Six spin-polarized electrons on Haldane's sphere at 2l = 15 with Coulomb repulsion in graphene's n = 1 level

N = 6 spin-polarized electrons share the 16 orbitals of one Landau level on a sphere, a finite shell with l = 15/2. That is the value 2l = 3 N − 3 of Laughlin's ν = 1/3 state. With n_m the number of pairs of angular momentum 2l − m (m odd), and Haldane's pseudopotentials V_m as coefficients,
H = 0.5621 n₁ + 0.3476 n₃ + 0.2757 n₅ + 0.2418 n₇ + 0.2225 n₉ + 0.211 n₁₁ + 0.2045 n₁₃ + 0.2019 n₁₅.
These are the rounded values for 1/r (in units of e²/εℓ) in graphene's n = 1 level (equal parts of n = 0 and n = 1), with r the chord in magnetic lengths ℓ and radius √7. There is no neutralizing background. Bound the ground-state energy E.

Bounds are rounded outwards (lower ones down, upper ones up), and the certificate's constant down. Gaps come from the printed numbers.

The 8 numbers n_m ≥ 0 sum to 15. Spread evenly over the pair states they give 5.113, the mean energy of all 8,008 states. The occupations 1000001111000001 of the L_z orbitals give E ≤ 4.565. An unrestricted determinant (70 ms) gives E ≤ 4.473. The best vector in 338 occupation states (20 ms) gives E ≤ 4.269. Gaps to the best upper bound are given as shares of the 0.844 gained below that mean.

Minimizing ⟨H⟩ over mean n_m, under conditions that every state obeys, bounds E from below. The rank-k density multipole has the square G_k = 6 + 2 Σ R_k(m) n_m ≥ 0, where the 6j symbol in R_k(m) = 16(−1)^m{15/2 15/2 15−m; 15/2 15/2 k} makes it a polynomial in x = (15 − m)(16 − m)/127.5 − 1: R₁ = x, R₂ = (255 x² + 2 x − 85)/168.
With G₁ alone, the minimum 4.028 has n₅ = 225/19 and n₇ = 60/19, where R₁ ≈ −0.137, −0.435 and G₁ = 0. Dually, with rounded multipliers, every V_m ≥ 0.2912 + 0.1137 R₁, and Σ R_k n_m ≥ −3, so E ≥ 15·0.2912 − 3·0.1137 ≥ 4.026.
With G₁ and G₂ alone, the minimum 4.212 has n₃ ≈ 3.84, n₅ ≈ 8.47 and n₁₅ ≈ 2.70, where R₂ ≈ −0.427, −0.479, 1.000 and G₁ = G₂ = 0. Dually, again with rounded multipliers, every V_m ≥ 0.3311 + 0.1905 R₁ + 0.0612 R₂, so E ≥ 15·0.3311 − 3·0.2517 ≥ 4.211.
With G₁, …, G₁₀ alone, the minimum 4.214 has n₃ ≈ 3.92, n₅ ≈ 8.31, n₁₃ ≈ 0.888 and n₁₅ ≈ 1.89, where R₉ ≈ −0.297, −0.034, 0.378, −1.000 and G₁ = G₂ = G₉ = 0.
Each row gives the bound, and the multipole that its minimum violates most, both from unrounded n_m.
conditions | E ≥ | gap | worst multipole | time
G_k, k ≤ 1 | 4.028 | 29% | G₂ = −6.8 | <1 ms
G_k, k ≤ 2 | 4.212 | 6.8% | G₁₁ = −5.2 | <1 ms
G_k, k ≤ 3 | 4.212 | 6.8% | G₁₁ = −5.2 | <1 ms
G_k, k ≤ 4 | 4.212 | 6.8% | G₁₁ = −5.2 | <1 ms
G_k, k ≤ 5 | 4.212 | 6.8% | G₁₁ = −5.2 | <1 ms
G_k, k ≤ 6 | 4.212 | 6.8% | G₁₁ = −5.2 | <1 ms
G_k, k ≤ 8 | 4.212 | 6.8% | G₁₁ = −5.2 | 1 ms
G_k, k ≤ 10 | 4.214 | 6.5% | G₁₁ = −2.6 | 2 ms
G_k, k ≤ 12 | 4.216 | 6.3% | all ≥ 0 | 2 ms
Onsager's choice, subtracting the potential's own multipole expansion, gives 4.000 (gap 32%).

A rounded certificate for the full linear program subtracts
0.091 G₁ + 0.0266 G₂ + 0.0038 G₁₀ + 0.0043 G₁₁
from H, leaving the constant −0.75420 and pair energies ≥ 0.33135. So E ≥ 15·0.33135 − 0.75420 ≥ 4.216. The best trial state's excess of 0.053 over that sits, by unrounded values, in G₂ (32%), G₁₁ (26%), G₁₀ (18%), n₉ (11%), n₁₁ (9%) and n₁ (3%), with the other 1% in smaller terms.

For cubic O, O†O + OO† has no three-body part, so it constrains the n_m too. Its positivity for O = a†a†a† (T1: 18 blocks up to 3×3, 30 ms) gives 4.225 (gap 5.2%). Adding O = a†a†a (T2: 22 blocks up to 8×8, 50 ms) gives 4.257 (gap 1.4%). In all, 4.257 ≤ E ≤ 4.269, with the lower bound from the run with T2, whose own certificate isn't printed.

The mean n_m at each optimum, and the structure factor from all the unrounded n_m (uncertified):
m | x | spread evenly | linear program | + T1, T2 | best trial
1 | 0.65 | 3.63 | 0 | 0.00 | 0.02
3 | 0.22 | 3.13 | 4.02 | 5.63 | 5.94
5 | −0.14 | 2.63 | 8.06 | 4.16 | 3.41
7 | −0.44 | 2.13 | 0.08 | 1.68 | 1.82
9 | −0.67 | 1.63 | 0 | 1.08 | 1.50
11 | −0.84 | 1.13 | 0 | 1.05 | 1.24
13 | −0.95 | 0.63 | 1.74 | 1.17 | 0.87
15 | −1.00 | 0.13 | 1.10 | 0.23 | 0.20
G_k/6 for k = 1, …, 12, linear program: 0, 0, 0.28, 2.81, 0.39, 0.87, 0.78, 1.55, 0.36, 0, 0, 0.67.
+ T1, T2: 0.00, 0.08, 0.55, 1.79, 1.29, 1.03, 0.78, 0.59, 0.46, 0.32, 0.49, 0.56.
Best trial: 0.00, 0.11, 0.59, 1.57, 1.47, 1.07, 0.70, 0.51, 0.40, 0.42, 0.53, 0.64.

Adding ⟨H⟩ ≤ 4.27 and extremizing each quantity proves that every ground state has ⟨n₁⟩ ≤ 0.13, 5.23 ≤ ⟨n₃⟩ ≤ 6.21, 7.70 ≤ ⟨G₄⟩ ≤ 12.51 and G₁ ≤ 0.134. As L(L + 1) = 63.75 G₁, its angular momentum is L ≤ 2, out of a possible 30.